Ising model on the triangular lattice, with J₁, J₂, J₃, W and h

The infinite triangular lattice consists of the integer points (x, y), with metric R² = x² + xy + y². Each site has a spin σ = ±1, and H = Σ J σᵢσⱼ + Σ W σᵢσⱼσₖ − Σ h σᵢ, counting each pair once, with couplings labelled by symmetry class. W acts on every image of the equilateral triangle (0,0), (1,0), (0,1) (2 per site).

class | R² | example | pairs per site
1 | 1 | (0,0) to (1,0) | 3
2 | 3 | (0,0) to (1,1) | 3
3 | 4 | (0,0) to (2,0) | 3

Bound the ground-state energy per site, E₀, for (J₁, J₂, J₃, W, h) = (3, 1, −1, −1, 16), (20, 5, 7, −3, 30), (20, 5, 1, 8, 1), (3, 1, 1, −1, 4) and (4, 1, 1, −1, 10).

With spatial averages M = ⟨σ⟩, C = ⟨σᵢσⱼ⟩ and T = ⟨σᵢσⱼσₖ⟩, the energy per site is E = 3J₁C₁ + 3J₂C₂ + 3J₃C₃ + 2WT − hM. An inequality that holds in every state of a small cluster can be averaged over all the cluster's symmetry images. That makes it a linear constraint on these moments in any configuration, periodic or not. Below, a, b, c, … are the values on a cluster's sites, in order, and brackets give the classes of their pairs. Each step adds a constraint that the last optimum violates, and minimizes E again. The steps were picked from a wider search, with the final certificate known.

For (3, 1, −1, −1, 16), E = −16M + 9C₁ + 3C₂ − 3C₃ − 2T. Term by term, E ≥ −33 at the moments (M, C₁, C₂, C₃, T) = (1, −1, −1, 1, 1).
On the pair a (0,0), b (1,0) [in class 1], L₁ = ⟨(1−a)(1−b)⟩ = 1 − 2M + C₁ ≥ 0. It was −2 at the last optimum; now linear programming gives E ≥ −17 at (0, −1, −1, 1, 1).
On the equilateral triangle a (2,0), b (0,1), c (1,2) [all pairs in class 2], ⟨(a+b+c)²⟩ = 3 + 6C₂ ≥ 1, as the sum is odd, so L₂ = 1 + 3C₂ ≥ 0. It was −2; now E ≥ −15 at (0, −1, −1/3, 1, 1).
On (0,0), (1,0), (0,1) [all pairs in class 1], (a+b+c)² ≥ 1 gives L₃ = 1 + 3C₁ ≥ 0. It was −2; now E ≥ −43/3 at (1/3, −1/3, −1/3, 1, 1).
On (0,0), (1,0), (0,1) [all pairs in class 1; abc in T], L₄ = ⟨(1−a)(1−b)(1−c)⟩ = 1 − 3M + 3C₁ − T ≥ 0. It was −2; now E ≥ −13 at (1, 1, −1/3, 1, 1).
On (0,0), (1,1) [in class 2], L₅ = ⟨(1−a)(1−b)⟩ = 1 − 2M + C₂ ≥ 0. It was −4/3; now E ≥ −31/3 at (1/3, −1/3, −1/3, 1, −1).
On the centred triangle a (1,−1), b (−1,0), c (0,0), d (0,1) [ac, bc, cd in class 1; ab, ad, bd in 2], ⟨(a+b+c+d−1)²⟩ = 5 − 8M + 6C₁ + 6C₂ ≥ 1, so L₆ = 2 − 4M + 3C₁ + 3C₂ ≥ 0. It was −4/3; now E ≥ −10 at (1/2, 0, 0, 1, −1/2).
The certificate is E + 10 = (9/4)L₁ + 2L₄ + (9/4)L₅ + (1/4)L₆ + 3(1 − C₃), in which no term is negative. From above, a search of periodic cells suggests σ = −1 only at (0,0), with periods (2,0), (0,2) (4-site 2×2 cell). Per cell 6 of 12, 6 of 12 and 0 of 12 pairs are antiparallel, which matches the optimum, so E₀ = −10.
Relative to the ordering energy (a uniformly random configuration’s energy minus this one’s), 10, the gap went 230%, 70%, 50%, 43%, 30%, 3.3%, 0, and dropping one constraint reopens it to 10% (L₁), 30% (L₄), 30% (L₅) or 3.3% (L₆). For general couplings the multipliers are (6J₁ − 18J₂ + 30W + 3h)/8 on L₁, −2W on L₄, (6J₂ + 3h − 18J₁ − 18W)/8 on L₅, (6J₁ + 6J₂ + 6W − h)/8 on L₆ and −3J₃ on (1 − C₃). Varying h alone, the proof holds for 10 ≤ h ≤ 18. Below 10 the structure is beaten by σ = −1 only where y ≡ 0 mod 2 (2-site cell), with moments (0, −1/3, −1/3, 1, 0). Above 18 it is beaten by σ = +1 everywhere, with moments (1, 1, 1, 1, 1).

For (20, 5, 7, −3, 30), E = −30M + 60C₁ + 15C₂ + 21C₃ − 6T. With L₁ to L₆, E ≥ −46 at (0, −1/3, −1/3, −1, 0).
On (0,0), (2,0), (0,2) [all pairs in class 3], (a+b+c)² ≥ 1 gives L₇ = 1 + 3C₃ ≥ 0. It was −2; now E ≥ −32 at (0, −1/3, −1/3, −1/3, 0).
On a (0,0), b (1,0), c (2,0), d (0,1), e (0,2) [ab, ad, bc, bd, de in 1; be, cd in 2; ac, ae, ce in 3], ⟨(a+b+c+d+e)²⟩ = 5 + 10C₁ + 4C₂ + 6C₃ ≥ 1, so L₈ = 2 + 5C₁ + 2C₂ + 3C₃ ≥ 0. It was −4/3; now E ≥ −236/9 at (1/3, −1/3, 1/9, −5/27, −1).
On a (0,0), b (1,0), c (2,0), d (0,1), e (1,1), f (0,2) [ab, ad, bc, bd, be, ce, de, df, ef in 1; ae, bf, cd in 2; ac, af, cf in 3], ⟨(a+b+c+d+e+f−1)²⟩ = 7 − 12M + 18C₁ + 6C₂ + 6C₃ ≥ 1, so L₉ = 1 − 2M + 3C₁ + C₂ + C₃ ≥ 0. It was −20/27; now E ≥ −22 at (0, −1/3, 1/3, −1/3, 0).
The certificate is E + 22 = (1/2)L₃ + 6L₄ + (1/2)L₇ + (9/2)L₈ + 6L₉. Take σ = −1 only where x − y ≡ 0, 1 mod 4 (4-site cell). Per cell 8 of 12, 4 of 12 and 8 of 12 pairs are antiparallel, which matches the optimum, so E₀ = −22.
Relative to the ordering energy, 22, the gap went 109%, 45%, 19%, 0, and dropping one constraint reopens it to 1.8% (L₃), 27% (L₄), 3.6% (L₇), 27% (L₈) or 19% (L₉). The simpler choice of σ = −1 only where x − y ≡ 0 mod 3 (3-site √3×√3 cell) has moments (1/3, −1/3, 1, −1/3, −1), so the certificate's nonzero term is L₈ = 4/3, and it lies (9/2)·(4/3) = 6 above the lower bound.

For (20, 5, 1, 8, 1), E = −M + 60C₁ + 15C₂ + 3C₃ + 16T. With L₁ to L₉, E ≥ −365/9 at (−1/9, −1/3, −1/3, 1/9, −1).
On the rhombus a (0,0), b (1,0), c (0,1), d (1,1), add these lines, whose means follow the arrows:
  −(a + d) → −2M
  ab + ac + bd + cd → 4C₁
  2ad → 2C₂
  abc + bcd → 2T
Over 2⁴ states the least sum is −2, so L₁₀ = 1 − M + 2C₁ + C₂ + T ≥ 0. It was −8/9; now E ≥ −119/3 at (−1, −1/3, −1/3, 1/9, −1).
On the sites of L₄, L₁₁ = ⟨(1+a)(1+b)(1+c)⟩ = 1 + 3M + 3C₁ + T ≥ 0. It was −4; now E ≥ −24 at (0, −1/3, −1/3, 1/3, 0).
On the centred hexagon a (1,0), b (2,0), c (0,1), d (1,1), e (2,1), f (0,2), g (1,2) [ab, ac, ad, bd, be, cd, cf, de, df, dg, eg, fg in 1; ae, af, bc, bg, cg, ef in 2; ag, bf, ce in 3], ⟨(a+b+c+2d+e+f+g−1)²⟩ = 11 − 16M + 36C₁ + 12C₂ + 6C₃ ≥ 1, so L₁₂ = 5 − 8M + 18C₁ + 6C₂ + 3C₃ ≥ 0. It was −2; now E ≥ −23 at (1/5, −1/3, 7/15, −1/15, −3/5).
The certificate is E + 23 = 3L₃ + (3/2)L₉ + (21/2)L₁₀ + (11/2)L₁₁ + (1/2)L₁₂. Take σ = −1 only where x − y ≡ 0, 2 mod 5 (5-site cell). Per cell 10 of 15, 4 of 15 and 8 of 15 pairs are antiparallel, which matches the optimum, so E₀ = −23.
Relative to the ordering energy, 23, the gap went 76%, 72%, 4.3%, 0, and dropping one constraint reopens it to 1.1% (L₉), 38% (L₁₀), 72% (L₁₁) or 4.3% (L₁₂). Dropping just L₃ costs nothing. As C₂ = 7/15 − (19/15)L₃ − (6/5)L₉ − (1/5)L₁₀ + (1/5)L₁₁ + (2/5)L₁₂, any configuration within ε of E₀ has 7/15 − (4/5)ε ≤ C₂ ≤ 7/15 + (4/5)ε.

For (3, 1, 1, −1, 4), E = −4M + 9C₁ + 3C₂ + 3C₃ − 2T. With L₁ to L₁₂, E ≥ −13/3 at (−1/15, −1/15, −1/3, −1/3, 1).
On the sites of L₁₂, ⟨(a+b+c+d+e+f+g)²⟩ = 7 + 24C₁ + 12C₂ + 6C₃ ≥ 1, so L₁₃ = 1 + 4C₁ + 2C₂ + C₃ ≥ 0. It was −4/15; now E ≥ −4 at (0, 0, −1/3, −1/3, 1).
On the centred hexagon a (1,0), b (2,0), c (0,1), d (1,1), e (2,1), f (0,2), g (1,2), add:
  −2d → −2M
  ab + ac + be + cf + eg + fg → 6C₁
  ae + af + bc + bg + cg + ef → 6C₂
  −(abd + acd + bde + cdf + deg + dfg) → −6T
Over 2⁷ states the least sum is −4, so L₁₄ = 2 − M + 3C₁ + 3C₂ − 3T ≥ 0. It was −2; now E ≥ −7/2 at (1/8, −1/12, −1/6, −1/3, 3/8).
The certificate is E + 7/2 = (5/4)L₄ + (5/8)L₇ + (9/8)L₁₃ + (1/4)L₁₄. Take σ = −1 only where 2x − y ≡ 0, 1, 2, 5 mod 8 (8-site cell). Per cell 14 of 24, 12 of 24 and 16 of 24 pairs are antiparallel, and the moments are (0, −1/6, 0, −1/3, 1/2), so E₀ = −7/2.
Relative to the ordering energy, 7/2, the gap went 24%, 14%, 0, and dropping one constraint reopens it to 31% (L₄), 11% (L₇), 5.6% (L₁₃) or 14% (L₁₄). The simpler choice of σ = −1 only where x − y ≡ 0, 1 mod 5 (5-site cell) has moments (1/5, −1/15, −1/15, −1/3, 1/5), so the certificate's nonzero terms are L₁₃ = 4/15 and L₁₄ = 4/5, and it lies (9/8)·(4/15) + (1/4)·(4/5) = 1/2 above the lower bound.

For (4, 1, 1, −1, 10), E = −10M + 12C₁ + 3C₂ + 3C₃ − 2T. With L₁ to L₁₄, E ≥ −14/3 at (1/3, 1/9, −1/3, −1/3, 1/3).
On a (0,0), b (1,0), c (2,0), d (0,2) [ab, bc in 1; bd in 2; ac, ad, cd in 3], ⟨(a+b+c+d−1)²⟩ = 5 − 8M + 4C₁ + 2C₂ + 6C₃ ≥ 1, so L₁₅ = 2 − 4M + 2C₁ + C₂ + 3C₃ ≥ 0. It was −4/9; now E ≥ −50/11 at (3/11, 1/33, −1/3, −7/33, 3/11).
On a cluster of 9 sites, optimized weights (not listed), checked on all 2⁹ states, give L₁₆ = 46 − 74M + 105C₁ + 61C₂ + 52C₃ − 14T ≥ 0. It was −68/11; now E ≥ −22/5 at (1/5, −1/15, −1/15, −1/3, 1/5).
The certificate is E + 22/5 = (274/165)L₄ + (2/165)L₇ + (236/165)L₉ + (1/11)L₁₅ + (4/165)L₁₆. Take σ = −1 only where x − y ≡ 0, 1 mod 5 (5-site cell). Per cell 8 of 15, 8 of 15 and 10 of 15 pairs are antiparallel, which matches the optimum, so E₀ = −22/5.
Relative to the ordering energy, 22/5, the gap went 6.1%, 3.3%, 0, and dropping one constraint reopens it to 67% (L₄), 0.12% (L₇), 3.9% (L₉), 1.3% (L₁₅) or 3.3% (L₁₆). The simpler choice of σ = −1 only where x − y ≡ 0, 1 mod 4 (4-site cell) has moments (0, −1/3, 1/3, −1/3, 0), so the certificate's nonzero terms are L₁₅ = 2/3 and L₁₆ = 14, and it lies (1/11)·(2/3) + (4/165)·14 = 2/5 above the lower bound.

The searches whose results were kept took 1 s.